Bound states of a network with seven attractive vertices and three leads

The wires are BG, CF, DE, EG, FL, HI, KL of length 1; AB, AD, BC, EH, IJ, JK of length 2. Half-infinite leads start at C, F and H. A continuous ψ has the energy ∫ψ′² + Σαψ(vertex)², with α = −1 at D, E and F; α = −1/2 at B, I, J and L; α = 0 at C; α = 1 at G, H and K; α = 3 at A. Count the levels λ = −κ² below the continuum, and bound them.

Bounds on λ and κ are rounded outwards (lower ones down, upper ones up), and for the supersolution κ coth κℓ is rounded down and κ/sinh κℓ up. Percentages and factors come from the printed bounds, and are rounded up.

For given vertex values, named after the vertices, the least energy is approached with ψ linear on the wires and nearly constant on the leads:

4A² + 3B²/2 + 3C²/2 + D²/2 + 3E²/2 + F² + 3G² + 5H²/2 + I² + J²/2 + 5K²/2 + 3L²/2 − AB − AD − BC − 2BG − 2CF − 2DE − 2EG − EH − 2FL − 2HI − IJ − JK − 2KL
= 4(A − B/8 − D/8)² + (3/2)(C − B/3 − 2F/3)² + (7/16)(D − B/7 − 16E/7)² + (1/3)(F − B − 3L)² + 3(G − B/3 − E/3)² + (25/42)(B − 4E/5 − 42L/25)² − (3/2)(E + H/3 + 8L/15)² + (8/3)(H − 3I/8 + L/10)² + (5/8)(I − 4J/5 + 4L/25)² + (1/10)(J − 5K + 4L/5)² − (143/50)(L + 30K/143)² + (18/143)K².

With two negative squares, there are exactly two negative levels.

Cutting every wire at its midpoint lowers all levels, and forcing ψ = 0 at a vertex's neighbours raises the lowest. Either way, each attractive vertex is left at the centre of a star, whose κ solves one equation.

vertex | cut star | pinned star
B | κ[tanh(κ/2) + 2 tanh(κ)] = 1/2, κ ≤ 0.461 | unbound: Σ1/ℓ = 2 ≥ 1/2
D | κ[tanh(κ/2) + tanh(κ)] = 1, κ ≤ 0.888 | unbound: Σ1/ℓ = 3/2 ≥ 1
E | κ[2 tanh(κ/2) + tanh(κ)] = 1, κ ≤ 0.745 | unbound: Σ1/ℓ = 5/2 ≥ 1
F | κ[1 + 2 tanh(κ/2)] = 1, κ ≤ 0.624 | unbound: Σ1/ℓ = 2 ≥ 1
I | κ[tanh(κ/2) + tanh(κ)] = 1/2, κ ≤ 0.602 | unbound: Σ1/ℓ = 3/2 ≥ 1/2
J | κ[2 tanh(κ)] = 1/2, κ ≤ 0.522 | unbound: Σ1/ℓ = 1 ≥ 1/2
L | κ[2 tanh(κ/2)] = 1/2, κ ≤ 0.723 | unbound: Σ1/ℓ = 2 ≥ 1/2

So λ₁ ≥ −0.789. No pinned star binds, though the network does.

For given vertex values, the least energy plus κ²∫ψ² is a quadratic form. Its matrix Q has the diagonal α + κ×(leads) + Σκ coth κℓ and the off-diagonals −κ/sinh κℓ. At κ = 0.5, (κ coth κℓ, κ/sinh κℓ) is (1.081, 0.960) for ℓ = 1; (0.656, 0.426) for ℓ = 2. Rounded down and applied to (12, 19, 8, 100, 71, 10, 28, 14, 15, 11, 5, 9), Q gives

A: 4.312×12 − 0.426×(19 + 100) = 1.05
B: 1.893×19 − 0.426×(12 + 8) − 0.960×28 = 0.567
C: 2.237×8 − 0.426×19 − 0.960×10 = 0.202
D: 0.737×100 − 0.426×12 − 0.960×71 = 0.428
E: 1.818×71 − 0.960×(100 + 28) − 0.426×14 = 0.234
F: 1.662×10 − 0.960×(8 + 9) = 0.3
G: 3.162×28 − 0.960×(19 + 71) = 2.136
H: 3.237×14 − 0.426×71 − 0.960×15 = 0.672
I: 1.237×15 − 0.960×14 − 0.426×11 = 0.429
J: 0.812×11 − 0.426×(15 + 5) = 0.412
K: 2.737×5 − 0.426×11 − 0.960×9 = 0.359
L: 1.662×9 − 0.960×(10 + 5) = 0.558

Such a positive vector with no negative row (a supersolution) makes Q positive semidefinite, so λ₁ ≥ −0.25. In general Q has one negative pivot for each level below −κ². Take the pivots from A to L.

At κ = 0.491 they are 4.30, 1.84, 2.12, 0.687, 0.465, 1.21, 0.498, 1.15, 0.426, 0.373, 2.24, 0.184, and at 0.49 the negative one is L's −0.19, so −0.24109 ≤ λ₁ ≤ −0.24010.
At κ = 0.331 they are 4.14, 1.63, 1.81, 0.553, −0.10, 0.871, 13.3, 3.33, 0.818, 0.377, 2.03, 0.0040, and at 0.33 the negative ones are E's −0.10 and L's −0.00015, so −0.10957 ≤ λ₂ ≤ −0.10890.

Against those upper bounds, κ² of the deepest cut stars overstates the binding energies by at most a factor of 3.3 and a factor of 5.1, and the supersolution, with κ set just above the numerical ground state's, overstates the first by at most 4.2%.

With R the inverse of the zero-energy form's matrix, changing one α by −1/Rᵥᵥ makes that form singular, and a level passes through zero.

vertex | α | Rᵥᵥ | the count becomes
A | 3 | 11/18 | 3 for α < 15/11 ≈ 1.36
B | −1/2 | 40/9 | 3 for α < −29/40 ≈ −0.725
C | 0 | 82/9 | 3 for α < −9/82 ≈ −0.110
D | −1 | 8 | 3 for α < −9/8 ≈ −1.13
E | −1 | 59/72 | 3 for α < −131/59 ≈ −2.22
F | −1 | 103/9 | 3 for α < −112/103 ≈ −1.09
G | 1 | 11/8 | 3 for α < 3/11 ≈ 0.273
H | 1 | 171/8 | 3 for α < 163/171 ≈ 0.953
I | −1/2 | 145.8 | 3 for α < about −0.507
J | −1/2 | 221.9 | 3 for α < about −0.505
K | 1 | 143/18 | 3 for α < 125/143 ≈ 0.874
L | −1/2 | 0 | 2 for every α